Which orbitals give the best lower bound from a few operators: one C–H σ bond and one Si–C π bond of the molecule CC(C)=[SiH2] with its C3–H10 bond stretched to 2.25 Å

The molecule C₃H₈Si (SMILES CC(C)=[SiH2], with its heavy atoms numbered from the left), with its C3–H10 bond stretched from 1.09 to 2.25 Å. Bond lengths in Å: C2–Si 1.76. We keep 4 electrons in 4 atom-centred combinations of RHF/6-31G orbitals, and freeze the other 36. They are 1 = p(C3→H10), 2 = s(H10), 3 = p(C2), 4 = p(Si).

Let a_p and b_p remove an up and a down electron from orbital p, and E_pq = a_p†a_q + b_p†b_q. Then H = Σ h_pq E_pq + ½ Σ (pq|rs) (E_pq E_rs − δ_qr E_ps) is defined by these rounded integrals, with h_pq = h_qp and (pq|rs) = (qp|rs) = (rs|pq). Any others are set to zero. That can drop small repulsion integrals, apart from their mean field, which we add to h. With that and the rounding, this H is only a model of the active space. Energies are in millihartree.
h11 = −1107, h22 = −1022, h33 = −1066, h44 = −789, h12 = −75, h13 = −86, h14 = 1, h23 = 5, h24 = −3, h34 = −101
(11|11) = 616, (11|22) = 277, (11|33) = 295, (11|44) = 168, (22|22) = 616, (22|33) = 172, (22|44) = 119, (33|33) = 617, (33|44) = 254, (44|44) = 367
(12|12) = 7, (13|13) = 3, (34|34) = 5
(11|12) = −17, (11|13) = −7, (11|23) = 2, (22|12) = −9, (22|13) = −2, (22|14) = −3, (22|23) = 4, (22|24) = 7, (33|12) = −6, (33|13) = −6, (33|14) = 4, (33|34) = −11, (44|12) = −2, (44|34) = −2

E₀ is the lowest energy of this finite-basis H for 4 electrons with total spin 0. ⟨H⟩ is linear in the moments γ_pq = ⟨E_pq⟩ and Γ(pq|rs) = ⟨E_pq E_rs⟩ − δ_qr γ_ps, the spin-free one- and two-electron reduced density matrices (RDMs). As H is real, we can take the state to be real, with γ_pq = γ_qp and Γ(pq|rs) = Γ(rs|pq) = Γ(qp|sr). Minimizing ⟨H⟩ over all values of the moments that meet a chosen set of necessary conditions is a semidefinite program, and gives a lower bound (the variational 2-RDM method, or bootstrap).

Our operators are the excitations E_pq, the triplet excitations M_pq = √6 b_p†a_q, the singlet pairs S_pq = b_q a_p + b_p a_q, the triplet pairs T_pq = √6 a_q a_p, the hole pairs S† and T†, and c_p = √2 a_p and c†. The square roots only clear fractions. Averaging a state over all directions of its spin leaves γ and Γ unchanged, so we always do so, for trial states too. Then γ and Γ determine the averages of our operators' products. Normal ordering gives
⟨E_pq†E_rs⟩ = δ_pr γ_qs + Γ(qp|rs)
⟨M_pq†M_rs⟩ = 3δ_pr γ_qs − Γ(qp|rs) − 2Γ(qs|rp)
⟨S_pq†S_rs⟩ = Γ(pr|qs) + Γ(ps|qr)
For holes, add 2δ_pq w_rs + 2δ_rs w_pq − δ_ps w_rq − δ_rq w_ps to each Γ(pq|rs), where w = δ − γ.

The N-representability conditions that we impose are:
- Sum rules, two for the number of electrons and one for the total spin: Σ γ_pp = 4, Σ_r Γ(pq|rr) = 3γ_pq and Σ_r Γ(pr|rq) = 0.
- Box bounds: 0 ≤ γ_pp ≤ 2, 0 ≤ Γ(pp|qq) ≤ 4, and any other γ is within ±1 and Γ within ±2.
- ⟨A†A⟩ ≥ 0 for each single operator A above.
- The square O†O has ⟨O†O⟩ ≥ 0 for every real combination O of the operators in a chosen basis, so that their moment matrix ⟨A†B⟩ is positive semidefinite. It has a block for each type of operator, and the constant 1 counts as type E. Complete blocks give the P (S, T), Q (S†, T†) and G (E, M) conditions.

This H is small enough to diagonalize, so we do that first. To make a trial state, we take the main kets of the exact lowest state, and optimize and round their amplitudes. This trial state, which we don't normalize, gives an upper bound. In its kets, pq creates the singlet pair a_p†b_q† + a_q†b_p†, and pp creates a_p†b_p†.
ψ = 20|12 34⟩ + 14|12 33⟩ + 13|12 44⟩ + 12|22 34⟩ + 9|11 34⟩ + 9|22 33⟩ − 7|11 24⟩ + 6|22 44⟩ − 6|24 33⟩ − 5|11 23⟩ + 5|11 33⟩ + 5|11 44⟩ − 5|13 24⟩ + 5|14 22⟩ + 4|13 22⟩ + 3|23 44⟩ − 2|14 33⟩
Its energy is U ≈ −2933.454, and its correlation energy, counted from the determinant of its most occupied natural orbitals, is 82. The orbitals hold 0.96, 1.07, 1.01 and 0.96 electrons. By the gap we mean U minus the lower bound, and by a gain or loss a rise or fall of the lower bound. We also solve with complete blocks beforehand, and use that bound and E₀ to judge our progress and decide when to stop.

We start with an empty basis. The bound is then −3755.

A complete block is the same condition in any orbitals, but a few operators are not, and nor are the box bounds. We add up to 22 operators in these orbitals, and then start again in delocalized orbitals and localized orbitals that span the same space. To set that budget, we made a first run in each set of orbitals, not shown here. Each could go past 14 operators while its gap was still large, but had to stop once it had 26 or more. They added 22, 26 and 26 respectively, and the second and third were cut off with their gaps still large. We took the smallest number, but at least 14. At each step we look for single operators or small groups that would rule out the current minimizer, and shortlist them, mainly by cheap estimates that use ψ. We try each candidate by solving again, and keep the one that raises the bound most per operator. Those that we show or work through are picked afterwards: the winner, and a sample that favours large gains and violations. Choices are made before rounding, and ties or very near ties are broken arbitrarily. Gains, losses and computed bounds follow from the rounded gaps, so a very small gain or loss shows as zero. Moments, matrix entries, weights and other diagnostics are each rounded from unrounded values, so they can disagree in the last digits, or show as zero when small. Numbers are computed in floating point unless they are called proved. Proved bounds are rounded outwards, and the windows between them come from the printed numbers, as do percentages. By the minimizer we mean the optimal moments, taken near their analytic centre if they aren't unique.

In tables, O combines the new operators, and perhaps some already in the basis, so that its square has a negative average at the minimizer.

Steps 1 to 11, showing only what we keep:
step | gap | add | O | ⟨O†O⟩ | in ψ | gain
1 | 822 | E11, E12, E44 | E11 − E12 − 0.9 E44 | −10 | 1.3 | 136
2 | 686 | E33 | E11 − E33 | −2.0 | 0.64 | 111
3 | 575 | E34 | E34 − 0.9 E33 | −4.0 | 0.38 | 48
4 | 527 | E13 | E13 − 0.9 E11 + 0.7 E44 | −6.9 | 0.66 | 38
5 | 489 | E31 | E31 − 0.9 E33 + 0.8 E13 | −5.7 | 1.2 | 41
6 | 448 | E21, E22 | E21 − E22 + 0.9 E12 | −11 | 1.6 | 193
7 | 255.4 | E43 | E43 − 0.9 E44 + 0.8 E34 | −5.2 | 1.2 | 77.0
8 | 178.4 | E41 | E41 − 0.7 E22 + 0.7 E33 | −5.4 | 0.39 | 27.5
9 | 150.9 | E14 | E14 − 0.4 E13 − 0.3 E12 | −0.81 | 0.34 | 35.1
10 | 115.8 | E42 | E42 + 0.8 E22 − 0.8 E44 | −4.4 | 1.4 | 27.3
11 | 88.5 | E23 | E23 + 0.8 E22 − 0.7 E44 | −5.5 | 0.52 | 24.6

The dual solution is a certificate: it writes ⟨H⟩ as the bound plus nonnegative terms, such as weighted squares. A term's slack is its value in ψ, so the slacks add up to the gap and show where the bound, or ψ, falls short. In a tight certificate, an operator's square can therefore have a large weight only if the operator nearly annihilates ψ. A certificate's split into squares isn't unique, so squares that we quote in different places can come from different splits. If a square averages to −v at the minimizer, forcing it up to zero should raise the bound by about kv²/2, where k is its stiffness. A new operator often gains more than that, since it allows other squares too. One extra solve gives the stiffness of every square: 1/k = gᵀ(∇²Φ)⁻¹g, where g is the gradient of that average with respect to the independent moments, and Φ = −μ Σ log det is the interior-point solver's barrier, summed over the blocks and scalar inequalities, at the central path's point with μ = gap/200. These estimates can be a poor guide, so we leave them out at steps where box bounds account for much of the gap.

Step 12. The gap is 63.9. We try 22 candidates, and show 7.
Terms with most slack, taking at most one from each block: the square of E11 − 0.85 E12 − 0.5 E22 + 0.48 E33 + … with weight 26 has 22.
(a) The minimizer has Γ(14|42) = −0.71 (−0.37 in ψ; coefficient 0 in ⟨H⟩), Γ(14|32) = 0.03 (−0.27 in ψ; coefficient 0 in ⟨H⟩), γ33 = 0.97, γ34 = 0.79, γ44 = 0.94, Γ(14|41) = −0.59, Γ(23|32) = −0.71, Γ(23|42) = −0.36 and Γ(24|42) = −0.29. For O = E14 + E24 − 0.7 E23,
⟨O†O⟩ = [γ44 + Γ(14|41)] + [γ44 + Γ(24|42)] + 0.49[γ33 + Γ(23|32)] + 2Γ(14|42) − 1.4Γ(14|32) − 1.4[γ34 + Γ(23|42)] = 0.35 + 0.65 + 0.13 − 1.42 − 0.04 − 0.60 = −0.93, against 0.33 in ψ.
Adding E24 would give the enlarged matrix the lowest eigenvalue −0.73, whose eigenvector's square has stiffness 3.8, which suggests a gain of 1.0. It gains 3.4.
(b) The minimizer has Γ(12|12) = −0.58 (0.15 in ψ; coefficient 7 in ⟨H⟩, counting every term with this moment). For A = S22†, B = S11† and C = S12†,
⟨A†A⟩ = 4 − 4γ22 + 2Γ(22|22) = 0.01
⟨A†B⟩ = 2Γ(12|12) = −1.16, ⟨B†B⟩ = 4 − 4γ11 + 2Γ(11|11) = 0.43
⟨A†C⟩ = −2γ12 + 2Γ(12|22) = −0.57, ⟨B†C⟩ = −2γ12 + 2Γ(11|12) = −0.83, ⟨C†C⟩ = 2 − γ11 − γ22 + Γ(11|22) + Γ(12|21) = 1.61
So O = A + 0.9B + 0.5C has ⟨O†O⟩ = −2.6, against 0.28 in ψ.
Adding S11†, S12† and S22† would give eigenvalue −1.3 and stiffness 23, so we expect 19. They gain 22.2.
(c) The minimizer has Γ(13|32) = −0.07 (−0.37 in ψ; coefficient 0 in ⟨H⟩), γ11 = 0.95, γ12 = 0.74, γ22 = 1.14 and Γ(13|31) = −0.23. For O = E32 − 0.8 E31,
⟨O†O⟩ = [γ22 + Γ(23|32)] + 0.64[γ11 + Γ(13|31)] − 1.6[γ12 + Γ(13|32)] = 0.430 + 0.461 − 1.072 = −0.181, against 0.31 in ψ.
Adding E32 would give eigenvalue −0.81 and stiffness 10, so we expect 3.3. It gains 2.1.
Gains from other candidates: M12 and M21 → 5.4; M12, M21 and M32 → 6.7; S33, S34 and S44 → 16.0; S12† and S22† → 10.3.
We keep S11†, S12† and S22†. To see why S22† and S12† go together, note that S22†|11 34⟩ = −S12†|12 34⟩. These kets have amplitudes 9 and 20 in ψ, so they cancel in S22† + 0.45 S12†. Its square averages to 0.0075 in ψ, against 0.23 for S22† alone. The new certificate has S12† in the square of S22† + 0.5 S12† + 0.3 S11†, with weight 33, and its cross terms with S12† supply −85 of the coefficient −150 of γ12 in ⟨H⟩.

Step 13. The gap is 41.7. We try 22 candidates, and show 7.
Slack in each block or other part of the certificate, leaving out any that rounds to zero: single operators 1.0, E 40.3, S† 0.4.
Terms with most slack: the square of E33 − 0.64 E44 − 0.33 E34 − 0.22 E22 + … with weight 91 has 14.
The off-diagonal moments that lower the minimizer's energy most, relative to ψ, are Γ(22|24) = −0.83 (−0.15 in ψ; coefficient 14 in ⟨H⟩), γ12 = 0.75 (0.72 in ψ; coefficient −150 in ⟨H⟩), γ13 = 0.354 (0.325 in ψ; coefficient −172 in ⟨H⟩) and Γ(34|34) = −0.43 (0.23 in ψ; coefficient 5 in ⟨H⟩).
add | lowest eigenvector of the enlarged matrix | eigenvalue −v | eigenvector's square in ψ | k | kv²/2 | gain
E24 | 0.7 E24 + 0.4 E22 + 0.4 E14 − 0.3 E44 + … | −1.4 | 0.17 | 2.1 | 2.1 | 7.4
M12, M22, M24 | 0.7 M12 − 0.6 M24 + 0.3 M22 | −2.7 | 0.50 | 3.0 | 11 | 3.5
M12, M24 | 0.7 M12 − 0.7 M24 | −2.1 | 0.83 | 2.8 | 6.2 | 2.0
M21, M34, M42 | 0.6 M21 − 0.6 M42 + 0.5 M34 | −3.0 | 0.71 | 1.2 | 5.4 | 2.8
S14† | 0.7 S22† + 0.7 S14† − 0.08 S11† + … | −1.8 | 0.18 | 6.5 | 11 | 3.2
S23† | 0.8 S22† − 0.5 S23† + 0.2 S12† + 0.04 S11† | −0.15 | 0.091 | 14 | 0.2 | 0.3
S24† | 0.8 S22† + 0.5 S24† + 0.3 S12† + 0.03 S11† | −0.38 | 0.20 | 91 | 6.6 | 3.8
We keep E24, which moves an electron from p(Si) to s(H10). Note that E23|12 33⟩ = E24|12 34⟩. These kets have amplitudes 14 and 20 in ψ, so they cancel in E23 − 0.7 E24. Its square averages to 0.13 in ψ, against 0.34 for E23 alone. The new certificate has E24 in the square of E23 − 0.88 E33 − 0.77 E14 − 0.71 E24 + …, with weight 7.1.

Step 14. The gap is 34.3. We try 22 candidates, and show 7.
(a) The minimizer has Γ(24|24) = −0.25 (0.00 in ψ; coefficient 0 in ⟨H⟩), γ22 = 1.10, γ44 = 0.95, Γ(22|22) = 0.29 and Γ(44|44) = 0.12. For O = S22† + 0.8 S44†,
⟨O†O⟩ = [4 − 4γ22 + 2Γ(22|22)] + 0.64[4 − 4γ44 + 2Γ(44|44)] + 3.2Γ(24|24) = 0.18 + 0.28 − 0.80 = −0.34, against 0.63 in ψ.
Adding S44† would give eigenvalue −0.30 and stiffness 8.6, so we expect 0.4. It gains 0.7.
(b) The minimizer has Γ(34|34) = −0.41 (0.23 in ψ; coefficient 5 in ⟨H⟩). For A = S33†, B = S44† and C = S34†,
⟨A†A⟩ = 4 − 4γ33 + 2Γ(33|33) = 0.38
⟨A†B⟩ = 2Γ(34|34) = −0.83, ⟨B†B⟩ = 4 − 4γ44 + 2Γ(44|44) = 0.42
⟨A†C⟩ = −2γ34 + 2Γ(33|34) = −0.81, ⟨B†C⟩ = −2γ34 + 2Γ(34|44) = −0.85, ⟨C†C⟩ = 2 − γ33 − γ44 + Γ(33|44) + Γ(34|43) = 1.65
So O = A + B + 0.6C has ⟨O†O⟩ = −2.3, against 0.60 in ψ.
Adding S33†, S34† and S44† would give eigenvalue −1.1 and stiffness 0.18, so we expect 0.1. They gain 16.8, and separately they gain 0.0, 0.2 and 0.7.
Gains from other candidates: M33, M34 and M43 → 15.2; M34, M43 and M44 → 14.7; S33 and S44 → 2.1; T14 and T34 → 0.9; T12† and T23† → 0.9.
We keep S33†, S34† and S44†. The operator S34† + S44† puts an electron into the bonding combination of p(C2) and p(Si), φ3 + φ4 (where φ_p is orbital p), which already holds 1.81 electrons. So its square averages to only 0.21 in ψ, against 1.4 for S34† alone. The new certificate has S34† in the square of S44† + 0.97 S34† + 0.89 S33† + 0.53 S11† + …, with weight 10, and its cross terms with S34† supply −73 of the coefficient −202 of γ34 in ⟨H⟩.

Step 15. The gap is 17.49. We try 5 candidates, and show 4.
(a) The minimizer has Γ(11|24) = −0.31 (−0.20 in ψ; coefficient 0 in ⟨H⟩) and Γ(23|42) = −0.49 (−0.42 in ψ; coefficient 0 in ⟨H⟩). For A = E32, B = E42, C = E11 and D = E22,
⟨A†A⟩ = γ22 + Γ(23|32) = 0.39
⟨A†B⟩ = Γ(23|42) = −0.493, ⟨B†B⟩ = γ22 + Γ(24|42) = 0.80
⟨A†C⟩ = Γ(11|23) = −0.22, ⟨B†C⟩ = Γ(11|24) = −0.31, ⟨C†C⟩ = γ11 + Γ(11|11) = 1.11
⟨A†D⟩ = Γ(22|23) = 0.00, ⟨B†D⟩ = Γ(22|24) = −0.18, ⟨C†D⟩ = Γ(11|22) = 0.90, ⟨D†D⟩ = γ22 + Γ(22|22) = 1.39
So O = A + 0.7B + 0.6C − 0.3D has ⟨O†O⟩ = −0.16, against 0.17 in ψ.
Adding E32 would give eigenvalue −0.15 and stiffness 47, so we expect 0.53. It gains 2.37.
(b) The minimizer has Γ(12|32) = −0.14 (−0.02 in ψ; coefficient 0 in ⟨H⟩) and γ22 = 1.096 (1.071 in ψ). For A = S22†, B = S12† and C = S13†,
⟨A†A⟩ = 4 − 4γ22 + 2Γ(22|22) = 0.197
⟨A†B⟩ = −2γ12 + 2Γ(12|22) = −0.54, ⟨B†B⟩ = 2 − γ11 − γ22 + Γ(11|22) + Γ(12|21) = 1.57
⟨A†C⟩ = 2Γ(12|32) = −0.29, ⟨B†C⟩ = −γ23 + Γ(11|23) + Γ(12|31) = 0.18, ⟨C†C⟩ = 2 − γ11 − γ33 + Γ(11|33) + Γ(13|31) = 0.68
So O = A + 0.3B + 0.3C has ⟨O†O⟩ = −0.066, against 0.082 in ψ.
Adding S13† would give eigenvalue −0.16 and stiffness 20, so we expect 0.26. It gains 1.38.
Gains from other candidates: S14† → 0.49; S23† → 0.40.
We keep E32, which moves an electron from s(H10) to p(C2). Note that E32|12 44⟩ = −E42|12 34⟩. These kets have amplitudes 13 and 20 in ψ, so they cancel in E32 + 0.65 E42. Its square averages to 0.20 in ψ, against 0.40 for E32 alone. The new certificate has E32 in the square of E32 + 0.63 E42 + 0.53 E41 − 0.4 E23 + …, with weight 16.

With 22 operators added, the bound is −2948.57 and the gap is 15.12.

The sum-of-squares certificate for the conditions that we chose, rounded to rational numbers and verified in exact arithmetic, proves E₀ ≥ −2948.58. These are some of its main squares:
weight | operator | slack
136 | E33 − 0.49 E22 − 0.34 E11 − 0.29 E31 + … | 3.2
113 | E11 − 0.49 E44 − 0.45 E22 + 0.29 E21 + … | 1.5
73 | E44 − 0.89 E22 − 0.36 E43 + 0.34 E21 + … | 1.9
Note that E33|12 34⟩ = E22|12 34⟩. So this ket of ψ is annihilated by E33 − E22. Its square averages to 0.49 in ψ, against 1.3 for E33 alone.

With the trial state, we have proved −2948.58 ≤ E₀ ≤ −2933.45, a window of 15.13, or 18% of ψ's correlation energy. Our earlier diagonalization gave E₀ ≈ −2934.73, so the lower bound is off by 13.85 and the upper by 1.28.

Now take delocalized orbitals. In terms of the first set of orbitals χ, they are:
1 = p(C3→H10) + s(H10) + p(C2) + p(Si) ≈ 0.60χ1 + 0.45χ2 + 0.55χ3 + 0.38χ4
2 = p(C3→H10) + s(H10) − p(C2) − p(Si) ≈ 0.30χ1 + 0.63χ2 − 0.45χ3 − 0.56χ4
3 = p(C3→H10) − s(H10) + p(C2) − p(Si) ≈ 0.49χ1 − 0.54χ2 + 0.33χ3 − 0.61χ4
4 = p(C3→H10) − s(H10) − p(C2) + p(Si) ≈ 0.56χ1 − 0.34χ2 − 0.63χ3 + 0.42χ4
The integrals are rounded afresh, so E₀ may change a little:
h11 = −1170, h22 = −1024, h33 = −914, h44 = −876, h12 = −34, h13 = −97, h14 = 25, h23 = 67, h24 = −80, h34 = −78
(11|11) = 322, (11|22) = 280, (11|33) = 290, (11|44) = 332, (22|22) = 282, (22|33) = 277, (22|44) = 280, (33|33) = 294, (33|44) = 300, (44|44) = 370
(12|12) = 97, (13|13) = 75, (14|14) = 71, (23|23) = 80, (24|24) = 65, (34|34) = 101
(11|12) = 14, (11|13) = 53, (11|14) = −6, (11|23) = −23, (11|24) = 50, (11|34) = 33, (22|12) = 21, (22|13) = −3, (22|14) = −24, (22|23) = −38, (22|24) = 4, (22|34) = 20, (33|12) = 23, (33|13) = 14, (33|14) = 2, (33|23) = −20, (33|24) = 9, (33|34) = 34, (44|12) = −14, (44|13) = 72, (44|14) = −14, (44|23) = −12, (44|24) = 72, (44|34) = 11
(12|13) = −17, (12|14) = 23, (12|23) = −50, (12|24) = −30, (12|34) = 89, (13|14) = 17, (13|23) = 19, (13|24) = 65, (13|34) = 8, (14|23) = 46, (14|24) = −5, (14|34) = 37, (23|24) = 11, (23|34) = −39, (24|34) = −11

As before, we first diagonalize H, solve with complete blocks, and make a trial state:
ψ = 200|11 22⟩ − 54|11 33⟩ + 31|12 34⟩ − 26|22 44⟩ − 23|22 33⟩ − 15|11 44⟩ + 15|33 44⟩ + 13|11 23⟩ + 12|12 33⟩ + 9|14 23⟩ − 8|22 34⟩ + 6|11 24⟩ − 3|23 44⟩ − 3|24 33⟩
Its energy is U ≈ −2938.429, and its correlation energy, counted from its first ket, is 80. The orbitals hold 1.87, 1.78, 0.24 and 0.11 electrons.

With the same starting basis, the bound is −8878.

Step 1. The gap is 5940. We try 22 candidates, and show 7.
Terms with most slack: 178(2 + Γ(12|43)) has 341; 178(2 + Γ(12|34)) has 323; 130(2 + Γ(13|42)) has 268.
Off the diagonal, the energy is lowered most by Γ(12|43) = −2 (−0.08 in ψ; coefficient 178 in ⟨H⟩), Γ(12|34) = −2 (−0.18 in ψ; coefficient 178 in ⟨H⟩), Γ(13|44) = −2 (0.00 in ψ; coefficient 144 in ⟨H⟩) and Γ(24|44) = −2 (−0.01 in ψ; coefficient 144 in ⟨H⟩).
add | O | ⟨O†O⟩ | in ψ | gain
M12, M13, M14 | M13 − M14 + 0.9 M12 | −40 | 0.4 | 362
M12, M14, M23 | M12 − M14 + M23 | −36 | 0.3 | 968
M13, M14, M21 | M13 − M14 + 0.9 M21 | −40 | 0.6 | 250
M13, M24 | M13 − M24 | −12 | 0.1 | 534
S13, S24, S44 | S13 + S24 + S44 | −24 | 0.1 | 788
S14, S23 | S14 + S23 | −8.0 | 0.03 | 520
S13†, S22†, S24† | S13† − S22† + S24† | −24 | 0.3 | 840
We keep M12, M14 and M23. The new certificate has M23 in the square of M14 − 0.74 M23 − 0.37 M12, with weight 60, and its cross terms with M23 supply all of the coefficient 178 of Γ(12|34) in ⟨H⟩.

Step 2. The gap is 4972. We try 22 candidates, and show 13.
(a) The minimizer has Γ(13|22) = 2 (−0.01 in ψ; coefficient −6 in ⟨H⟩) and Γ(12|23) = 2 (0.03 in ψ; coefficient −100 in ⟨H⟩). For A = S12† and B = S23†,
⟨A†A⟩ = 2 − γ11 − γ22 + Γ(11|22) + Γ(12|21) = 0
⟨A†B⟩ = −γ13 + Γ(12|23) + Γ(13|22) = 4, ⟨B†B⟩ = 2 − γ22 − γ33 + Γ(22|33) + Γ(23|32) = 0
So O = A − B has ⟨O†O⟩ = −8.0, against 0.12 in ψ.
Adding S12† and S23† would constrain Γ(12|23) and Γ(13|22), whose box-bound terms have slack 197 + 142 = 339. They gain 424.
(b) The minimizer has Γ(13|42) = −2 (0.06 in ψ; coefficient 130 in ⟨H⟩), Γ(12|43) = −2 (−0.08 in ψ; coefficient 178 in ⟨H⟩), γ22 = 2, γ44 = 0, Γ(11|22) = 4, Γ(12|21) = −2, Γ(33|44) = 0 and Γ(34|43) = 0. For O = M12 − M34,
⟨O†O⟩ = [3γ22 − 2Γ(11|22) − Γ(12|21)] + [3γ44 − 2Γ(33|44) − Γ(34|43)] + 2[Γ(12|43) + 2Γ(13|42)] = 0.00 + 0.00 − 12.00 = −12.00, against 0.4 in ψ.
Adding M34 would constrain Γ(12|43), Γ(13|42), Γ(13|44), Γ(23|43) and Γ(14|43), whose box-bound terms have slack 341 + 268 + 158 + 157 + 148 = 1072. It gains 606.
(c) The minimizer has Γ(13|42) = −2 (0.06 in ψ; coefficient 130 in ⟨H⟩) and Γ(12|43) = −2 (−0.08 in ψ; coefficient 178 in ⟨H⟩). For A = S14† and B = S23†,
⟨A†A⟩ = 2 − γ11 − γ44 + Γ(11|44) + Γ(14|41) = 0
⟨A†B⟩ = Γ(12|43) + Γ(13|42) = −4, ⟨B†B⟩ = 2 − γ22 − γ33 + Γ(22|33) + Γ(23|32) = 0
So O = A + B has ⟨O†O⟩ = −8.0, against 0.03 in ψ.
Adding S14† and S23† would constrain Γ(12|43) and Γ(13|42), whose box-bound terms have slack 341 + 268 = 609. They gain 520.
Gains from other candidates: E12 and E34 → 352; M11 → 82; M13 → 198; M13, M24 and M33 → 1116; M21 → 460; M31 → 188; M32 → 561; M41 → 403; M43 → 164; S14 and S23 → 520.
We keep M34. Since M34 takes an electron from the nearly empty orbital 4, it nearly annihilates ψ, and its square averages to only 0.13 there. The new certificate has M34 in the square of M34 − 0.65 M12 − 0.4 M14 + 0.26 M23, with weight 50, and its cross terms with M34 supply all of the coefficient −78 of Γ(23|43) in ⟨H⟩.

Step 3. The gap is 4366. We try 23 candidates, and show 7.
Terms with most slack: 125(2 + Γ(24|44)) has 250; 113(2 + Γ(12|43)) has 217.
Off the diagonal, the energy is lowered most by Γ(12|43) = −2 (−0.08 in ψ; coefficient 178 in ⟨H⟩), Γ(24|44) = −2 (−0.01 in ψ; coefficient 144 in ⟨H⟩) and Γ(13|44) = −1.90 (0.00 in ψ; coefficient 144 in ⟨H⟩).
add | O | ⟨O†O⟩ | in ψ | gain
M11 | M11 + 0.7 M12 − 0.7 M14 | −17 | 0.3 | 128
M11, M21, M41 | M11 + M21 − M41 | −36 | 6.5 | 929
M24 | M24 + 0.7 M12 − 0.7 M34 | −17 | 0.3 | 302
M41 | M23 − M41 | −12 | 4.4 | 539
S12, S34 | S12 + S34 | −8.0 | 1.0 | 368
S12†, S23† | S12† − S23† | −7.9 | 0.12 | 419
S12†, S34† | S12† + S34† | −8.0 | 1.0 | 368
We keep M41. The new certificate has M41 in the square of M41 − 0.5 M23 − 0.19 M34 − 0.18 M14 + …, with weight 65, and its cross terms with M41 supply all of the coefficient 130 of Γ(13|24) in ⟨H⟩.

Steps 4 to 16, showing only what we keep:
step | gap | add | O | ⟨O†O⟩ | in ψ | gain
4 | 3827 | M32 | M32 − 0.9 M23 + 0.8 M12 | −17 | 3.2 | 331
5 | 3496 | M24 | M24 + 0.7 M12 − 0.7 M34 | −17 | 0.3 | 381
6 | 3115 | M13 | M13 + 0.7 M12 − 0.7 M14 | −22 | 0.3 | 558
7 | 2557 | M44 | M34 + M44 | −11 | 0.3 | 471
8 | 2086 | M21 | M12 − M21 | −12 | 1.0 | 357
9 | 1729 | M33 | M33 − 0.8 M32 | −10 | 3.0 | 398
10 | 1331 | M11 | M11 + 0.9 M12 | −8.2 | 0.19 | 271
11 | 1060 | M43 | M34 − M43 | −12 | 1.0 | 249
12 | 811 | M42 | M24 − M42 | −8.3 | 4.4 | 127
13 | 684 | M31 | M13 − M31 | −6.9 | 4.0 | 81
14 | 603 | E12, E43 | E12 + E43 | −3.3 | 0.10 | 124
15 | 479 | S11†, S22†, S33†, S44† | S11† + S22† + S33† + S44† | −8.0 | 3.7 | 235
16 | 243.8 | E34 | E12 + E34 | −1.4 | 0.18 | 38.2

With 22 operators added, the bound is −3144.0 and the gap is 205.6.

The sum-of-squares certificate for the conditions that we chose, rounded to rational numbers and verified in exact arithmetic, proves E₀ ≥ −3144.1. These are some of its main squares:
weight | operator | slack
104 | M33 + 0.59 M44 + 0.48 M11 − 0.19 M14 + … | 8
42 | E43 + 0.93 E12 + 0.51 E34 | 5
40 | S22† + 0.98 S11† + 0.78 S33† + 0.7 S44† | 60
Since S11† puts an electron into the nearly full orbital 1, it nearly annihilates ψ, and its square averages to only 0.13 there.

With the trial state, we have proved −3144.1 ≤ E₀ ≤ −2938.4, a window of 205.7, or 2.6 times ψ's correlation energy. Our earlier diagonalization gave E₀ ≈ −2938.7, so the lower bound is off by 205.4 and the upper by 0.3.

Now take localized orbitals. In terms of the first set of orbitals χ, they are:
1 = σ(C3–H10) ≈ 0.62χ1 + 0.77χ2 − 0.16χ4
2 = π(C2–Si) ≈ 0.24χ1 − 0.09χ2 + 0.71χ3 + 0.66χ4
3 = π*(C2–Si) ≈ −0.15χ2 + 0.67χ3 − 0.73χ4
4 = σ*(C3–H10) ≈ 0.74χ1 − 0.62χ2 − 0.22χ3 − 0.12χ4
The integrals are rounded afresh, so E₀ may change a little:
h11 = −1123, h22 = −1070, h33 = −817, h44 = −972, h12 = −76, h13 = 19, h14 = −42, h23 = −134, h24 = −30, h34 = −21
(11|11) = 420, (11|22) = 194, (11|33) = 183, (11|44) = 412, (22|22) = 356, (22|33) = 353, (22|44) = 232, (33|33) = 371, (33|44) = 215, (44|44) = 463
(12|12) = 11, (13|13) = 12, (14|14) = 148, (23|23) = 106, (24|24) = 25, (34|34) = 17
(11|12) = 17, (11|13) = −41, (11|14) = −39, (11|23) = 36, (11|24) = 47, (11|34) = 12, (22|12) = 7, (22|13) = 19, (22|14) = 45, (22|23) = 60, (22|24) = −34, (22|34) = −33, (33|13) = 22, (33|14) = 35, (33|23) = 53, (33|24) = −40, (33|34) = −32, (44|12) = 32, (44|13) = −34, (44|14) = 26, (44|23) = 52, (44|24) = 54, (44|34) = −4
(12|13) = −2, (12|14) = 29, (12|23) = 16, (12|24) = 9, (12|34) = −7, (13|14) = 20, (13|23) = −8, (13|24) = −11, (13|34) = −5, (14|23) = 9, (14|24) = 9, (14|34) = −29, (23|24) = −9, (23|34) = −32, (24|34) = 8

As before, we first diagonalize H, solve with complete blocks, and make a trial state:
ψ = 200|11 22⟩ − 66|22 44⟩ − 46|11 33⟩ − 17|22 34⟩ + 15|33 44⟩ + 13|13 24⟩ − 11|12 33⟩ + 11|14 22⟩ − 8|11 24⟩ − 5|22 33⟩ + 4|14 23⟩ + 3|24 33⟩ − 2|14 33⟩
Its energy is U ≈ −2936.382, and its correlation energy, counted from its first ket, is 80. The orbitals hold 1.76, 1.88, 0.13 and 0.22 electrons, each rounded separately.

With the same starting basis, the bound is −7284.

Step 1. The gap is 4348. We try 22 candidates, and show 10.
Terms with most slack: 130(2 − Γ(11|14)) has 248; 148(2 + Γ(14|14)) has 211.
(a) The minimizer has Γ(14|34) = 2 (0.00 in ψ; coefficient −58 in ⟨H⟩) and Γ(24|34) = −2 (0.00 in ψ; coefficient 16 in ⟨H⟩). For A = M14, B = M24 and C = M43,
⟨A†A⟩ = 3γ44 − 2Γ(11|44) − Γ(14|41) = 0
⟨A†B⟩ = −2Γ(12|44) − Γ(14|42) = 6, ⟨B†B⟩ = 3γ44 − 2Γ(22|44) − Γ(24|42) = 0
⟨A†C⟩ = −3Γ(14|34) = −6, ⟨B†C⟩ = −3Γ(24|34) = 6, ⟨C†C⟩ = 3γ33 − 2Γ(33|44) − Γ(34|43) = 0
So O = A − B + C has ⟨O†O⟩ = −36, against 1.0 in ψ.
Adding M14, M24 and M43 would constrain Γ(14|34), Γ(14|42), Γ(24|34) and Γ(12|44), whose box-bound terms have slack 116 + 67 + 32 + 28 = 243. They gain 190.
(b) The minimizer has Γ(11|14) = 2 (0.09 in ψ; coefficient −78 in ⟨H⟩), γ14 = −1 (0.06 in ψ; coefficient −84 in ⟨H⟩), γ11 = 2, γ44 = 0, Γ(11|11) = 2, Γ(11|44) = 0 and Γ(14|41) = 0. For O = S11† − S14†,
⟨O†O⟩ = [4 − 4γ11 + 2Γ(11|11)] + [2 − γ11 − γ44 + Γ(11|44) + Γ(14|41)] − 2[2Γ(11|14) − 2γ14] = 0.00 + 0.00 − 12.00 = −12.00, against 0.3 in ψ.
Adding S11† and S14† would constrain Γ(11|14) and γ14, whose box-bound terms have slack 248 + 108 = 356. They gain 366.
(c) The minimizer has Γ(11|14) = 2 (0.09 in ψ; coefficient −78 in ⟨H⟩) and Γ(12|41) = −2 (0.07 in ψ; coefficient 58 in ⟨H⟩). For A = M11, B = M14 and C = M24,
⟨A†A⟩ = 3γ11 − 3Γ(11|11) = 0
⟨A†B⟩ = 3γ14 − 3Γ(11|14) = −9, ⟨B†B⟩ = 3γ44 − 2Γ(11|44) − Γ(14|41) = 0
⟨A†C⟩ = −Γ(11|24) − 2Γ(12|41) = 6, ⟨B†C⟩ = −2Γ(12|44) − Γ(14|42) = 6, ⟨C†C⟩ = 3γ44 − 2Γ(22|44) − Γ(24|42) = 0
So O = A + B − 0.9C has ⟨O†O⟩ = −40, against 0.5 in ψ.
Adding M11, M14 and M24 would constrain Γ(11|14), Γ(11|24), Γ(12|41), γ14 and 2 more, whose box-bound terms have slack 248 + 138 + 124 + 108 + 95 = 713. They gain 720.
Gains from other candidates: E21, E24 and E33 → 360; M11 and M24 → 366; M12, M13 and M14 → 704; M13, M14 and M24 → 254; M23 and M43 → 300; M24 and M33 → 366; S23 and S34 → 422.
We keep M11, M14 and M24.

Step 2. The gap is 3628. We try 22 candidates, and show 13.
(a) The minimizer has Γ(24|44) = −2 (0.00 in ψ; coefficient 108 in ⟨H⟩), γ44 = 1, Γ(24|42) = −1 and Γ(44|44) = 0.13. For O = E24 + 0.8 E44,
⟨O†O⟩ = [γ44 + Γ(24|42)] + 0.64[γ44 + Γ(44|44)] + 1.6Γ(24|44) = 0.00 + 0.72 − 3.20 = −2.48, against 0.30 in ψ.
Adding E24 and E44 would constrain Γ(24|44), whose box-bound term has slack 304. They gain 92.
(b) The minimizer has Γ(11|34) = −2 (0.01 in ψ; coefficient 24 in ⟨H⟩), γ34 = 1 (0.06 in ψ; coefficient −42 in ⟨H⟩), Γ(11|33) = 1.93 (0.20 in ψ), γ33 = 1, Γ(11|44) = 0, Γ(13|31) = −0.87, Γ(13|41) = −2 and Γ(14|41) = 0. For O = M13 − 0.8 M14,
⟨O†O⟩ = [3γ33 − 2Γ(11|33) − Γ(13|31)] + 0.64[3γ44 − 2Γ(11|44) − Γ(14|41)] − 1.6[3γ34 − 2Γ(11|34) − Γ(13|41)] = 0.01 + 1.92 − 14.40 = −12.47, against 0.2 in ψ.
Adding M13 would constrain Γ(11|13), Γ(13|41), Γ(13|42), Γ(11|34) and 2 more, whose box-bound terms have slack 118 + 115 + 44 + 28 + 39 = 344. It gains 405.
(c) The minimizer has Γ(14|22) = −2 (0.12 in ψ; coefficient 90 in ⟨H⟩) and γ14 = 1 (0.06 in ψ; coefficient −84 in ⟨H⟩). For A = M21 and B = M24,
⟨A†A⟩ = 3γ11 − 2Γ(11|22) − Γ(12|21) = 0
⟨A†B⟩ = 3γ14 − Γ(12|24) − 2Γ(14|22) = 9, ⟨B†B⟩ = 3γ44 − 2Γ(22|44) − Γ(24|42) = 0.39
So O = A − B has ⟨O†O⟩ = −18, against 0.3 in ψ.
Adding M21 would constrain Γ(12|14), Γ(12|24), Γ(14|22), Γ(11|12) and γ14, whose box-bound terms have slack 114 + 59 + 42 + 40 + 6 = 261. It gains 234.
Gains from other candidates: M12 → 177; M23 → 67; M31 → 230; M32 → 110; M41 → 202; M43 → 246; S14 and S34 → 229; S24 and S44 → 249; S11†, S12† and S24† → 255; S12† and S23† → 284.
We keep M13, which moves an electron from π*(C2–Si) to σ(C3–H10) and flips its spin. Note that M13|22 34⟩ = M14|22 44⟩. These kets have amplitudes −17 and −66 in ψ, so they cancel in M13 − 0.26 M14. Its square averages to 0.042 in ψ, against 0.086 for M13 alone. The new certificate has M13 in the square of M13 − 0.2 M14 + 0.2 M11 + 0.03 M24, with weight 105, and its cross terms with M13 supply all of the coefficient −14 of Γ(12|43) in ⟨H⟩.

Steps 3 to 18, showing only what we keep:
step | gap | add | O | ⟨O†O⟩ | in ψ | gain
3 | 3223 | M44 | M13 + 0.8 M44 | −7.3 | 0.19 | 474
4 | 2749 | M12 | M12 + 0.9 M13 | −15 | 0.7 | 353
5 | 2396 | M41 | M41 − 0.8 M13 − 0.8 M24 | −17 | 4.6 | 376
6 | 2020 | M43 | M43 − 0.9 M44 | −14 | 0.3 | 359
7 | 1661 | M32 | M32 + 0.8 M13 + 0.8 M43 | −17 | 5.3 | 284
8 | 1377 | M23 | M23 − 0.9 M12 + 0.8 M43 | −17 | 1.2 | 346
9 | 1031 | M31 | M31 + 0.7 M12 − 0.7 M13 | −17 | 5.2 | 340
10 | 691 | M22 | M22 − 0.8 M32 − 0.8 M41 | −12 | 6.7 | 102
11 | 589 | M21 | M12 − M21 | −12 | 1.0 | 91
12 | 498 | S22, S33, S44 | S44 + 0.9 S33 + 0.8 S22 | −15 | 1.8 | 161
13 | 337 | S11 | S11 + 0.9 S44 | −1.5 | 1.7 | 68
14 | 268.5 | S24 | S24 − S33 − 0.8 S22 | −1.6 | 1.6 | 39.5
15 | 229.0 | S23 | S23 − 0.7 S24 | −1.0 | 0.04 | 46.3
16 | 182.7 | S14 | S14 − 0.4 S11 | −0.41 | 0.42 | 27.6
17 | 155.1 | S13 | S23 − 0.9 S13 + 0.4 S11 | −0.60 | 0.60 | 19.4
18 | 135.7 | S12 | S33 − 0.6 S12 − 0.6 S24 + 0.5 S22 | −0.42 | 0.81 | 11.2

With 22 operators added, the bound is −3060.9 and the gap is 124.5.

The sum-of-squares certificate for the conditions that we chose, rounded to rational numbers and verified in exact arithmetic, proves E₀ ≥ −3061.0. These are some of its main squares:
weight | operator | slack
112 | S23 − 0.36 S13 + 0.2 S11 + 0.09 S44 + … | 13
55 | S44 + 0.57 S11 + 0.33 S24 + 0.1 S22 + … | 14
23 | M14 − 0.85 M12 − 0.49 M44 + 0.32 M11 + … | 16

With the trial state, we have proved −3061.0 ≤ E₀ ≤ −2936.3, a window of 124.7, or 1.6 times ψ's correlation energy. Our earlier diagonalization gave E₀ ≈ −2936.8, so the lower bound is off by 124.2 and the upper by 0.5.

Each set of orbitals has its own trial state, and complete blocks would leave them gaps of 3.83, 2.788 and 2.839. So to compare them, we give how far each gap is above that:
operators added, at most | atom-centred orbitals | delocalized orbitals | localized orbitals
0 | 818 | 5937 | 4345
4 | 571 | 4363 | 3220
9 | 251.6 | 2083 | 1374
13 | 84.7 | 808 | 495
18 | 30.5 | 476 | 226.2
22 | 11.29 | 202.8 | 121.7